Temple's bound for H₇⁶⁺ as a capped trigonal antiprism

Nuclei 1–3 (charge 1) are at height z = 1.25, 1.5 from the z axis, at azimuths 0°, 120° and 240°; nuclei 4–6 (charge 1) are at height z = −1.25, 1.5 from the z axis, at azimuths 60°, 180° and 300°; nucleus 7 (charge 1) is at (0,0,2.75). They are held fixed. An electron in ℝ³, at distances r₁, …, r₇ from them, has H = −½Δ − 1/r₁ − … − 1/r₇ in atomic units. We enclose its ground energy E from a trial function's mean ⟨H⟩ and variance σ².

Bounds are rounded outwards (lower ones down, upper ones up), and gaps come from the printed numbers. Each basis's ⟨H⟩ and Eckart's numerator are rounded up, and ρ and Eckart's denominator down.

The point group C₃v makes the sites within {1–3} and {4–6} equivalent. The distances, which the sums use unrounded, are
site | to 1 | to 2 | to 3 | to 4 | to 5 | to 6 | to 7 | others' charge/distance, summed | ⟨H⟩ in its 1s orbital
1 | 0 | 2.60 | 2.60 | 2.92 | 3.91 | 2.92 | 2.12 | 2.18 | −2.64
4 | 2.92 | 2.92 | 3.91 | 0 | 2.60 | 2.60 | 4.27 | 1.95 | −2.42
7 | 2.12 | 2.12 | 2.12 | 4.27 | 4.27 | 4.27 | 0 | 2.12 | −2.55

The ground state has no node, so the group leaves it unchanged, and all trial functions below are invariant too. If ρ is at most the next level of that symmetry, then ⟨(H−E)(H−ρ)⟩ ≥ 0, so E ≥ ⟨H⟩ − σ²/(ρ − ⟨H⟩) once ⟨H⟩ < ρ. Birman–Schwinger with N Sturmian shells on each of the 7 sites and a bounded tail certifies these floors under the first three such levels:
N | lowest | second | third | time
2 | −4.57 | −4.52 | −4.47 | 40 ms
4 | −3.17 | −2.85 | −2.57 | 40 ms
6 | −3.08 | −2.70 | −2.26 | 80 ms
8 | −3.07 | −2.67 | −2.21 | 0.1 s
12 | −3.06 | −2.67 | −2.19 | 1.4 s
14 | −3.058 | −2.660 | −2.187 | 3.5 s
So take ρ = −2.66.

As a first trial function u, add up
10e^(−0.5rᵢ²) + 5e^(−3rᵢ²) for i = 1–3;
4e^(−0.5rᵢ²) + e^(−3rᵢ²) for i = 4–6;
−e^(−0.1r₇²) + 7e^(−0.5r₇²) + 6e^(−3r₇²).
With T = −½Δ and V = T − H, normalized u has ⟨T⟩ = 0.523, ⟨V⟩ = 3.468, ‖Tu‖² = 0.9486, 2⟨Tu,Vu⟩ = 4.8744 and ⟨V²⟩ = 13.0798. So ⟨H⟩ is in [−2.945, −2.944] and σ² = ‖Hu‖² − ⟨H⟩² ≈ 0.9486 − 4.8744 + 13.0798 − 8.6721, from unrounded integrals, is at most 0.482, which gives E ≥ −2.945 − 0.482/0.284 ≥ −4.65.

Now give each site Gaussians with exponents 0.025×2.5ʲ, j = 0–31 for s, 1–10 for p, 1–6 for d and 2–4 for f, and keep their combinations of that symmetry; the interval integrals take 26 s. Temple uses the Ritz vector, and Lehmann's bound is Temple's maximized over the basis, which grows in j or in angular momentum, whichever gives the smaller σ². The split is the percentage of σ² within 0.12 of a site, from 0.12 to 1.2, and beyond 1.2 (uncertified).
basis | size | ⟨H⟩ | σ² ≤ | split | Temple | Lehmann | its gap/(−E)
s, j≤3 | 12 | −2.927 | 0.503 | 30/49/21 | −4.82 | −4.71 | 58%
sp, j≤3 | 27 | −3.009 | 0.335 | 38/52/10 | −3.97 | −3.88 | 29%
sp, j≤6 | 51 | −3.048 | 0.205 | 81/14/5 | −3.58 | −3.50 | 15%
sp, j≤10 | 83 | −3.050 | 0.0539 | 70/11/19 | −3.19 | −3.18 | 4.3%
sp, j≤15 | 98 | −3.0502 | 0.0204 | 21/28/51 | −3.103 | −3.094 | 1.4%
spd, j≤15 | 140 | −3.0554 | 0.00454 | 86/4/10 | −3.067 | −3.067 | 0.38%
spd, j≤20 | 155 | −3.05546 | 0.00104 | 39/16/45 | −3.0581 | −3.0579 | 0.080%
spdf, j≤20 | 185 | −3.055593 | 0.000406 | 96/2/2 | −3.05662 | −3.05659 | 0.033%
spdf, j≤25 | 200 | −3.055593 | 5.76×10⁻⁵ | 73/11/16 | −3.05574 | −3.05574 | 0.0048%
spdf, j≤31 | 218 | −3.0555937 | 2.02×10⁻⁵ | 23/31/46 | −3.055645 | −3.055639 | 0.0015%
In the last row Temple's bound is 2.02×10⁻⁵/0.396 ≈ 5.1×10⁻⁵ under ⟨H⟩, and beats the Sturmian floor −3.058.

Raising the top exponent from 2.3×10⁶ to 2.2×10⁸ divides σ² by 7.0 and lifts Temple's bound by 0.00088, while the unrounded ⟨H⟩ moves by less than 10⁻⁹. A missing cusp costs variance in proportion to (charge × ψ)² at the site. The best ψ has |ψ| = 0.28 at {1–3}, |ψ| = 0.10 at {4–6} and |ψ| = 0.25 at {7}, which, counting every site, predicts shares of 72%, 9% and 19%; within 0.12 of the sites, the row spdf, j≤20 has 70%, 10% and 20%.

Leaving out some of the 218 functions moves the two unrounded bounds as follows:
left out | ⟨H⟩ rises by | Lehmann falls by
j>10 | 5.8×10⁻⁶ | 0.084
exponents up to 0.0625 | 3.1×10⁻⁷ | 2.9×10⁻⁶
p | 0.0019 | 0.027
d | 0.0015 | 0.013
f | 0.00013 | 0.0013
those on {1–3} | 0.035 | 0.080
those on {4–6} | 0.0051 | 0.0017
those on {7} | 0.0054 | 0.0028

The second level's floor from N = 2, −4.52, is under E itself and can't serve as ρ. With ρ = −2.85 from N = 4, Temple's last gap would be 9.8×10⁻⁵ in place of 5.1×10⁻⁵. Lehmann's method with two levels under ρ = −2.19 gives E ≥ −3.055615. Its floor for the second level of this symmetry, with the second Ritz value, puts that level in [−2.657323, −2.657249], which is [0.398270, 0.398366] above E. By Eckart's inequality, at most (⟨H⟩ − E)/(ρ − E) ≤ 2.2×10⁻⁵/0.395 ≤ 5.6×10⁻⁵ of the last Ritz vector's squared norm lies outside the true state. Altogether −3.055615 ≤ E ≤ −3.0555937.